Which solvable potential comes closest to a potential that changes its power?

In the continuum in three dimensions, H = −∇² + V(r) (ħ = 1, mass ½), with V(r) = 4r⁴/(1 + r²). With n radial nodes, bound the levels (n = 0, ℓ = 0), (n = 0, ℓ = 1), (n = 1, ℓ = 0) and (n = 0, ℓ = 2) by pointwise comparison with solvable potentials. Errors, in brackets, are relative to the kinetic energy.

Bounds are rounded outwards (lower ones down, upper ones up). Errors and the gap come from the printed numbers.

Let U be V plus the centrifugal term. If U − W ≥ c everywhere, min–max puts each level above c plus W's level, and U − W ≤ c puts it below. Each c is proved in interval arithmetic, for rounded parameters. Only some of the forms tried are listed. On each side the last is the best, leaving aside any that barely improves on a simpler one. Errors are measured from the middle of the node count's interval.

For n = 0, ℓ = 0, U = 4r⁴/(1 + r²), and a validated node count gives 4.455 < E < 4.456, with a kinetic energy near 2.62.
- The oscillator form, W = s(s − 1)/r² + b²r², has the level b(4n + 2s + 1). With s = 1 and b = 1.69: W = 2.8561r² and U − W ≥ −0.866, tightest at r ≈ 0.93. Adding 1.69·3 ≈ 5.070 gives E ≥ 4.20 (9.8%).
- From below, the search found no gain from moving s away from 1 in the oscillator form.
- Oscillator, with s = 1 and b = 2: W = 4r² and U − W ≤ 0, tightest at r = 0. Adding 2·3 ≈ 6.000 gives E ≤ 6.00 (59%).
- Pseudoharmonic, with s = 1.24 and b = 2: W = 0.2976/r² + 4r² and U − W ≤ −1.884, tightest at r ≈ 0.61. Adding 2·3.48 ≈ 6.960 gives E ≤ 5.08 (24%).
- The trigonometric Rosen–Morse form, W = s(s − 1)α²/sin²(αr) − bα cot(αr), has the level −b²/(2n + 2s)² + α²(n + s)² inside a wall at π/α. With α = 1.5, s = 1.47 and b = 2.53: W = 1.554525/sin²(1.5r) − 3.795 cot(1.5r) and U − W ≤ 0.936, tightest at r ≈ 0.50 and 1.3. Adding 2.205² − (2.53/2.94)² ≈ 4.121 gives E ≤ 5.06 (23%).
The gap is 33%. This is how far the two best curves lie from U:
r | 0.24 | 0.49 | 0.83 | 1.2 | 1.7
probability inside r | 2% | 15% | 50% | 83% | 98%
oscillator, below | 0.71 | 0.37 | 0.02 | 0.15 | 1.20
trigonometric Rosen–Morse, above | 3.37 | 0.01 | 0.26 | 0.06 | 2.99

For n = 0, ℓ = 1, U = 4r⁴/(1 + r²) + 2/r², and a validated node count gives 7.933 < E < 7.934, with a kinetic energy near 4.57.
- The Coulomb form, W = s(s − 1)/r² − b/r, has the level −b²/(2n + 2s)². With s = 2 and b = 7.49: W = 2/r² − 7.49/r and U − W ≥ 9.443, tightest at r ≈ 1.1. Adding −(7.49/4)² ≈ −3.506 gives E ≥ 5.93 (44%).
- Oscillator, with s = 2 and b = 1.81: W = 2/r² + 3.2761r² and U − W ≥ −1.321, tightest at r ≈ 1.2. Adding 1.81·5 ≈ 9.050 gives E ≥ 7.72 (4.7%).
- Oscillator, with s = 2 and b = 2: W = 2/r² + 4r² and U − W ≤ 0, tightest at r = 0. Adding 2·5 ≈ 10.000 gives E ≤ 10.00 (45%).
- Pseudoharmonic, with s = 2.27 and b = 2: W = 2.8829/r² + 4r² and U − W ≤ −2.875, tightest at r ≈ 0.94. Adding 2·5.54 ≈ 11.080 gives E ≤ 8.21 (6.1%).
- Trigonometric Rosen–Morse, with α = 1.1, s = 2.73 and b = 6.89: W = 5.714709/sin²(1.1r) − 7.579 cot(1.1r) and U − W ≤ 0.777, tightest at r ≈ 0.76 and 1.6. Adding 3.003² − (6.89/5.46)² ≈ 7.426 gives E ≤ 8.21 (6.1%).

For n = 1, ℓ = 0, U = 4r⁴/(1 + r²), and a validated node count gives 11.870 < E < 11.871, with a kinetic energy near 6.64.
- Oscillator, with s = 1 and b = 1.87: W = 3.4969r² and U − W ≥ −1.666, tightest at r ≈ 1.4. Adding 1.87·7 ≈ 13.090 gives E ≥ 11.42 (6.8%).
- Oscillator, with s = 1 and b = 2: W = 4r² and U − W ≤ 0, tightest at r = 0. Adding 2·7 ≈ 14.000 gives E ≤ 14.00 (32%).
- Trigonometric Rosen–Morse, with α = 1.2, s = 1.65 and b = 4.76: W = 1.5444/sin²(1.2r) − 5.712 cot(1.2r) and U − W ≤ 3.852, tightest at r ≈ 0.43 and 1.8. Adding 3.18² − (4.76/5.3)² ≈ 9.306 gives E ≤ 13.16 (19%).
- Pseudoharmonic, with s = 1.23 and b = 2: W = 0.2829/r² + 4r² and U − W ≤ −1.844, tightest at r ≈ 0.60. Adding 2·7.46 ≈ 14.920 gives E ≤ 13.08 (18%).

For n = 0, ℓ = 2, U = 4r⁴/(1 + r²) + 6/r², and a validated node count gives 11.586 < E < 11.587, with a kinetic energy near 6.57.
- Coulomb, with s = 3 and b = 14.3: W = 6/r² − 14.3/r and U − W ≥ 15.241, tightest at r ≈ 1.3. Adding −(14.3/6)² ≈ −5.680 gives E ≥ 9.56 (31%).
- Oscillator, with s = 3 and b = 1.87: W = 6/r² + 3.4969r² and U − W ≥ −1.666, tightest at r ≈ 1.4. Adding 1.87·7 ≈ 13.090 gives E ≥ 11.42 (2.5%).
- Oscillator, with s = 3 and b = 2: W = 6/r² + 4r² and U − W ≤ 0, tightest at r = 0. Adding 2·7 ≈ 14.000 gives E ≤ 14.00 (37%).
- Trigonometric Rosen–Morse, with α = 0.93, s = 3.92 and b = 11.6: W = 9.89999136/sin²(0.93r) − 10.788 cot(0.93r) and U − W ≤ 0.654, tightest at r ≈ 0.95 and 1.7. Adding 3.6456² − (11.6/7.84)² ≈ 11.101 gives E ≤ 11.76 (2.6%).
- Pseudoharmonic, with s = 3.26 and b = 2: W = 7.3676/r² + 4r² and U − W ≤ −3.31, tightest at r ≈ 1.2. Adding 2·7.52 ≈ 15.040 gives E ≤ 11.73 (2.2%).

By these comparisons, the step from (n = 0, ℓ = 2) up to (n = 1, ℓ = 0) is between −0.4 and 1.7, which leaves their order open.